Is Seidl's plan optimal for three electrons with a softened Coulomb repulsion?

On a continuous line, the unit cells from x = 0 to 8 have constant densities ρ = A 0.95, B 0.7, C 0.5, D 0.35, E 0.2, F 0.15, G 0.1, H 0.05. Pairs at distance d repel with w = 1/√(d² + 12.25). V is the least mean repulsion of any plan, a joint distribution of the 3 positions with density ρ.

Bounds on V are rounded outwards (lower ones down, upper ones up), and percentages come from the printed numbers. Numbers after “at least” are rounded down, and those after “within” up, as is the constant κ.

With ∫xρ = 6.75 and ∫x²ρ = 25.10, the mean d² of a pair is at most (25.10 − 45.56/3) ≈ 9.91, which would need a fixed centre of mass. As w is falling and convex in d², V ≥ 0.637.

The running totals of ρ are 0.95, 1.65, 2.15, 2.5, 2.7, 2.85, 2.95, 3. Seidl's plan puts particles where they reach t, t + 1 and t + 2, for t uniform in (0, 1), moving linearly through
t | positions | repulsion, at the unrounded positions
0 | 0, 1.07, 2.7 | 0.758
0.15 | 0.16, 1.29, 3 | 0.750
0.5 | 0.53, 1.79, 4 | 0.713
0.65 | 0.68, 2, 4.75 | 0.679
0.7 | 0.74, 2.1, 5 | 0.668
0.85 | 0.89, 2.4, 6 | 0.623
0.95 | 1, 2.6, 7 | 0.582
1 | 1.07, 2.7, 8 | 0.545
Integrating over t gives V ≤ 0.6923439. The plan would be optimal if w were convex in d, but w is concave below d ≈ 2.47. The tangent at d = 4.46 stays under w down to 0, and using it on that stretch makes w convex and gives V ≥ 0.6677115. The two differ because neighbours come within 1.08.

A plan on cell centres becomes a continuous one, with the same distances, when all particles slide together across their cells. This one gives V ≤ 0.6929:
probability | cells | d | repulsion, rounded
0.25 | ABD | 1, 3, 2 | 0.27472 + 0.21693 + 0.24807 = 0.73972
0.2 | ABE | 1, 4, 3 | 0.27472 + 0.18814 + 0.21693 = 0.67979
0.15 | ABF | 1, 5, 4 | 0.27472 + 0.16385 + 0.18814 = 0.62671
0.15 | ACC | 2, 2, 0 | 0.24807 + 0.24807 + 0.28571 = 0.78185
0.1 | ACD | 2, 3, 1 | 0.24807 + 0.21693 + 0.27472 = 0.73972
0.05 | ACG | 2, 6, 4 | 0.24807 + 0.14396 + 0.18814 = 0.58017
0.05 | ACH | 2, 7, 5 | 0.24807 + 0.12778 + 0.16385 = 0.53970
0.05 | BBG | 0, 5, 5 | 0.28571 + 0.16385 + 0.16385 = 0.61341

For a lower bound, take any plan and round each coordinate up or down at random, independently and without bias, to a mesh of spacing h. That adds a variance of h²/6 on average, so if w″ ≤ κ the repulsion rises by at most κh²/6 for each pair, or κh²/2 in all. Here w″ peaks at d² = 18.375, and κ = 0.00473 suffices. Whatever the plan, each cell's weight goes equally to its ends, giving node occupations m. So for any potential u on the nodes, the rounded plan costs at least the mesh bound, Σmu + min(repulsion − Σu), minimized over all their configurations. For h = 1, with an optimal u rounded:
x = 0, 1, 2, 3, 4, 5, 6, 7, 8: m = 0.475, 0.825, 0.6, 0.425, 0.275, 0.175, 0.125, 0.075, 0.025; u = 0.2001, 0.2487, 0.262, 0.2419, 0.1864, 0.1288, 0.0803, 0.0361, 0
Rounded down, Σmu is 0.64677 and the minimum is 0.03567, with particles at 0, 3 and 3.

Finer meshes, with upper bounds from sliding plans across cells of side h (the best of which stands for V in gap/V), give
h | nodes | mesh bound | κh²/2, rounded up | V ≥ | V ≤ | gap/V | time
1 | 9 | 0.6824 | 0.0024 | 0.6800 | 0.6929 | 1.9% | 0.01 s
1/2 | 17 | 0.68631 | 0.00060 | 0.68571 | 0.68864 | 0.43% | 0.01 s
1/4 | 33 | 0.68721 | 0.00015 | 0.68706 | 0.68784 | 0.11% | 0.02 s
1/8 | 65 | 0.687440 | 0.000037 | 0.687403 | 0.687592 | 0.027% | 0.07 s
1/16 | 129 | 0.687497 | 0.000010 | 0.687487 | 0.687536 | 0.0071% | 0.3 s
1/32 | 257 | 0.6875116 | 0.0000024 | 0.6875092 | 0.6875211 | 0.0017% | 2 s

In the finest mesh plan, particles can coincide, and the centre of mass has variance 0.22, against 0.49 in Seidl's. A particle's mean distance to its nearest neighbour, by its cell, is (uncertified)
cell | A | B | C | D | E | F | G | H
Seidl's plan | 1.28 | 1.22 | 1.54 | 1.96 | 2.57 | 3.25 | 4.00 | 4.85
mesh plan | 1.36 | 0.80 | 0.61 | 1.57 | 3.21 | 4.09 | 4.61 | 5.40

The best of these bounds are 0.6875092 ≤ V ≤ 0.6875211, so Seidl's plan is too high by at least 0.70%. Changing the range in w = 1/√(d² + s), and taking the better of the mesh h = 1/16 and the bounds from Seidl's plan:
s | V ≥ | V ≤ | Seidl's plan | which is
1 | 1.26538 | 1.26572 | 1.26572 | within 0.027%, but not proved optimal
4 | 0.971582 | 0.971727 | 0.972615 | too high by at least 0.091%
30.25 | 0.486150 | 0.486168 | 0.489621 | too high by at least 0.71%
110.25 | 0.274809 | 0.274813 | 0.275869 | too high by at least 0.38%